14 spin-polarized electrons on Haldane's sphere at 2l = 29 with gate-screened repulsion in the n = 1 level

N = 14 spin-polarized electrons share the 30 orbitals of one Landau level on a sphere, a finite shell with l = 29/2. That is the value 2l = 2 N + 1 of the anti-Pfaffian ν = 1/2 state. With n_m the number of pairs of angular momentum 2l − m (m odd), and Haldane's pseudopotentials V_m as coefficients,
H = 0.1503 n₁ + 0.0961 n₃ + 0.0409 n₅ + 0.0242 n₇ + 0.0168 n₉ + 0.0128 n₁₁ + 0.0103 n₁₃ + 0.0088 n₁₅ + 0.0077 n₁₇ + 0.007 n₁₉ + 0.0064 n₂₁ + 0.006 n₂₃ + 0.0058 n₂₅ + 0.0056 n₂₇ + 0.0056 n₂₉.
These are the rounded values for 1/r − 1/√(r² + 4) (in units of e²/εℓ) in the n = 1 Landau level, with r the chord in magnetic lengths ℓ and radius √(27/2). There is no neutralizing background. Bound the ground-state energy E.

Bounds are rounded outwards (lower ones down, upper ones up), and the certificate's constant down. Gaps come from the printed numbers, and the shares of the excess are rounded to sum to 100%.

The 15 numbers n_m ≥ 0 sum to 91. Spread evenly over the pair states they give 4.000, the mean energy of all 1.4×10⁸ states. The occupations 000111111100000000001111111000 of the L_z orbitals give E ≤ 3.490. An unrestricted determinant (0.3 s) gives E ≤ 3.463. Gaps to the best upper bound are given as shares of the 0.537 gained below that mean.

Minimizing ⟨H⟩ over mean n_m, under conditions that every state obeys, bounds E from below. The rank-k density multipole has the square G_k = 14 + 2 Σ R_k(m) n_m ≥ 0, where the 6j symbol in R_k(m) = 30(−1)^m{29/2 29/2 29−m; 29/2 29/2 k} makes it a polynomial in x = (29 − m)(30 − m)/449.5 − 1: R₁ = x, R₂ = (2697 x² + 6 x − 899)/1792.
With G₁ alone, the minimum 1.505 has n₉ ≈ 85.08 and n₁₁ = 77/13, where R₁ ≈ −0.066, −0.239 and G₁ = 0. Dually, with rounded multipliers, every V_m ≥ 0.0183 + 0.0231 R₁, and Σ R_k n_m ≥ −7, so E ≥ 91·0.0183 − 7·0.0231 ≥ 1.503.
With G₁ and G₂ alone, the minimum 2.283 has n₅ ≈ 29.16, n₇ ≈ 40.04 and n₂₉ ≈ 21.80, where R₂ ≈ −0.332, −0.477, 1.000 and G₁ = G₂ = 0. Dually, again with rounded multipliers, every V_m ≥ 0.0319 + 0.0579 R₁ + 0.0315 R₂, so E ≥ 91·0.0319 − 7·0.0894 ≥ 2.277.
With G₁, …, G₃ alone, the minimum 2.937 has n₁ ≈ 5.05, n₅ ≈ 45.70, n₁₇ ≈ 39.34 and n₁₉ ≈ 0.909, where R₃ ≈ 0.115, −0.415, 0.288, 0.060 and G₁ = G₂ = G₃ = 0.
With G₁, …, G₄ alone, the minimum 3.029 has n₁ ≈ 6.61, n₅ ≈ 40.87, n₁₃ ≈ 1.67, n₁₅ ≈ 35.32 and n₂₉ ≈ 6.53, where R₄ ≈ −0.194, −0.006, −0.096, −0.335, 1.000 and G₁ = G₂ = G₃ = G₄ = 0.
Each row gives the bound, and the multipole that its minimum violates most, both from unrounded n_m.
conditions | E ≥ | gap | worst multipole | time
G_k, k ≤ 1 | 1.505 | 365% | G₂ = −75 | <1 ms
G_k, k ≤ 2 | 2.283 | 220% | G₃ = −69 | 1 ms
G_k, k ≤ 3 | 2.937 | 98% | G₁₅ = −29 | 1 ms
G_k, k ≤ 4 | 3.029 | 81% | G₇ = −33 | 2 ms
G_k, k ≤ 5 | 3.029 | 81% | G₇ = −33 | 2 ms
G_k, k ≤ 6 | 3.029 | 81% | G₇ = −33 | 2 ms
G_k, k ≤ 8 | 3.046 | 78% | G₉ = −25 | 5 ms
G_k, k ≤ 10 | 3.073 | 73% | G₁₆ = −7.4 | 7 ms
G_k, k ≤ 12 | 3.073 | 73% | G₁₆ = −7.4 | 9 ms
G_k, k ≤ 16 | 3.087 | 70% | G₂₇ = −1.4 | 10 ms
G_k, k ≤ 20 | 3.087 | 70% | G₂₇ = −1.4 | 20 ms
G_k, k ≤ 28 | 3.087 | 70% | all ≥ 0 | 30 ms
Onsager's choice, subtracting the potential's own multipole expansion, gives 1.731 (gap 323%).

A rounded certificate for the full linear program subtracts
0.04505 G₁ + 0.03284 G₂ + 0.01528 G₃ + 0.00514 G₇ + 0.00291 G₈ + 0.00271 G₉ + 0.00099 G₁₄ + 0.00061 G₁₅ + 0.00126 G₁₆ + 0.0005 G₂₇
from H, leaving the constant −1.50206 and pair energies ≥ 0.05042. So E ≥ 91·0.05042 − 1.50206 ≥ 3.086. The best trial state's excess of 0.377 over that sits, by unrounded values, in G₂ (20%), G₃ (16%), G₁ (11%), G₇ (11%), n₃ (10%) and G₉ (7%), with the other 25% in smaller terms. The unrounded certificate, which isn't printed, proves the stronger 3.087.

For cubic O, O†O + OO† has no three-body part, so it constrains the n_m too. Its positivity for O = a†a†a† (T1: 39 blocks up to 5×5, 80 ms) gives 3.201 (gap 49%). Adding O = a†a†a (T2: 43 blocks up to 15×15, 0.2 s) gives 3.278 (gap 34%). In all, 3.278 ≤ E ≤ 3.463, with the lower bound from the run with T2, whose own certificate isn't printed.

The mean n_m for m ≤ 19 at each optimum, and the structure factor from all the unrounded n_m (uncertified):
m | x | spread evenly | linear program | + T1, T2 | best trial
1 | 0.81 | 11.92 | 8.58 | 7.73 | 9.08
3 | 0.56 | 11.09 | 0 | 6.68 | 8.40
5 | 0.33 | 10.25 | 27.45 | 17.53 | 11.70
7 | 0.13 | 9.41 | 9.32 | 11.90 | 12.23
9 | −0.07 | 8.58 | 10.28 | 8.45 | 10.25
11 | −0.24 | 7.74 | 2.29 | 5.81 | 7.88
13 | −0.39 | 6.90 | 2.81 | 4.92 | 6.29
15 | −0.53 | 6.07 | 4.77 | 5.69 | 5.27
17 | −0.65 | 5.23 | 7.04 | 6.51 | 4.71
19 | −0.76 | 4.39 | 9.20 | 6.05 | 4.27
G_k/14 for k = 1, …, 12, linear program: 0, 0, 0, 0.52, 2.95, 0.13, 0, 0, 0, 1.38, 1.56, 1.82.
+ T1, T2: 0.00, 0.05, 0.14, 0.72, 1.76, 0.56, 0.39, 0.42, 0.60, 0.89, 1.05, 0.92.
Best trial: 0.06, 0.17, 0.28, 1.17, 0.83, 0.51, 0.55, 0.61, 0.70, 0.69, 0.72, 0.69.

Adding ⟨H⟩ ≤ 3.463 and extremizing each quantity proves that every ground state has 3.49 ≤ ⟨n₁⟩ ≤ 11.62, 3.60 ≤ ⟨n₃⟩ ≤ 18.80, 1.71 ≤ ⟨G₄⟩ ≤ 30.11 and G₁ ≤ 4.31. As L(L + 1) = 224.75 G₁, its angular momentum is L ≤ 30, out of a possible 112.